Proving the ground-state spin of an eight-site piece of the triangular lattice as a hopping varies

The sites, with one orbital each, lie on a triangular grid:

   1       2
 3   4   5   6
       7
     8

The 10 nearest-neighbour bonds are 3–4–5–6, 7–8, 1–3, 1–4, 2–5, 2–6, 4–7 and 5–7. The Hamiltonian is H = −t Σ hᵢⱼ + U Σ nᵢ↑nᵢ↓, where hᵢⱼ = Σσ (c†ᵢσ cⱼσ + h.c.) hops along a bond. Here t = 1 and U = 8, so energies are in units of t.

Let H(λ) be this Hamiltonian with the hopping on 4–5 multiplied by λ. E(S) is the finite model's lowest energy with four electrons and total spin S. Which spin is lowest at each point of 1 ≤ λ ≤ 2?

Lower bounds are rounded down, intervals where the spin is proved are rounded inwards, and those that contain a crossing outwards. Percentages come from the printed intervals.

Values on a grid prove nothing in between, but each E is a minimum of functions linear in λ, and so is concave. It therefore lies above the chord through any two lower bounds, between their points, and below the straight line ⟨H(λ)⟩ of any one trial state, whose slope is that state's hopping energy on the scaled bonds per unit λ. The lower bounds below come from verified Cholesky factorizations (the numbers of multiplets are 336 for S = 0 and 378 for S = 1; 0.2 s in all), and the lines from the lowest state at each point, rounded upwards.

λ | E(0) ≥ | line above E(0) | E(1) ≥ | line above E(1) | other spins ≥
1 | −6.9872 | −6.5023 − 0.4848λ | −6.9311 | −6.2123 − 0.7186λ | −5.3875
1.25 | −7.1210 | −6.3908 − 0.5841λ | −7.1188 | −6.1408 − 0.7823λ | −5.5252
1.4 | −7.2129 | −6.3175 − 0.6394λ | −7.2388 | −6.0938 − 0.8178λ | −5.6143
2 | −7.6564 | −5.993 − 0.8316λ | −7.7685 | −5.8804 − 0.9439λ | −6.0111

The lines above E(1) from λ = 1.4 and 2 meet at λ ≈ 1.6923, at a height of −7.4778. The nearest rival chord, under E(0), is at −7.4290 there and clears both ends too, so S = 1 on that whole interval. Between λ = 1.25 and 1.4, the chord under E(1) minus the line −6.3908 − 0.5841λ above E(0) goes from 0.002125 to −0.03026, which gives S = 0 from 1.25 up to 1.2598. Between λ = 1.4 and 1.25, the chord under E(0) minus the line −6.0938 − 0.8178λ above E(1) goes from 0.02582 to −0.00495, which gives S = 1 from 1.4 down to 1.275. The points were chosen one at a time, each near the middle of a long stretch that was still open. Using every interval's chords and the lines from its two ends, they decide this much:

point added | proved | share of the range left open
1 and 2 | S = 0 on (1, 1.15); S = 1 on (1.6, 2) | 45%
1.4 | S = 0 on (1, 1.19); S = 1 on (1.3, 2) | 11%
1.25 | S = 0 on (1, 1.2598); S = 1 on (1.2638, 2) | 0.40%

The singlet and the triplet cross somewhere in 1.2598 ≤ λ ≤ 1.2638. At λ = 1.25 their lines' slopes are −0.5841 and −0.7823, so raising λ favours the triplet.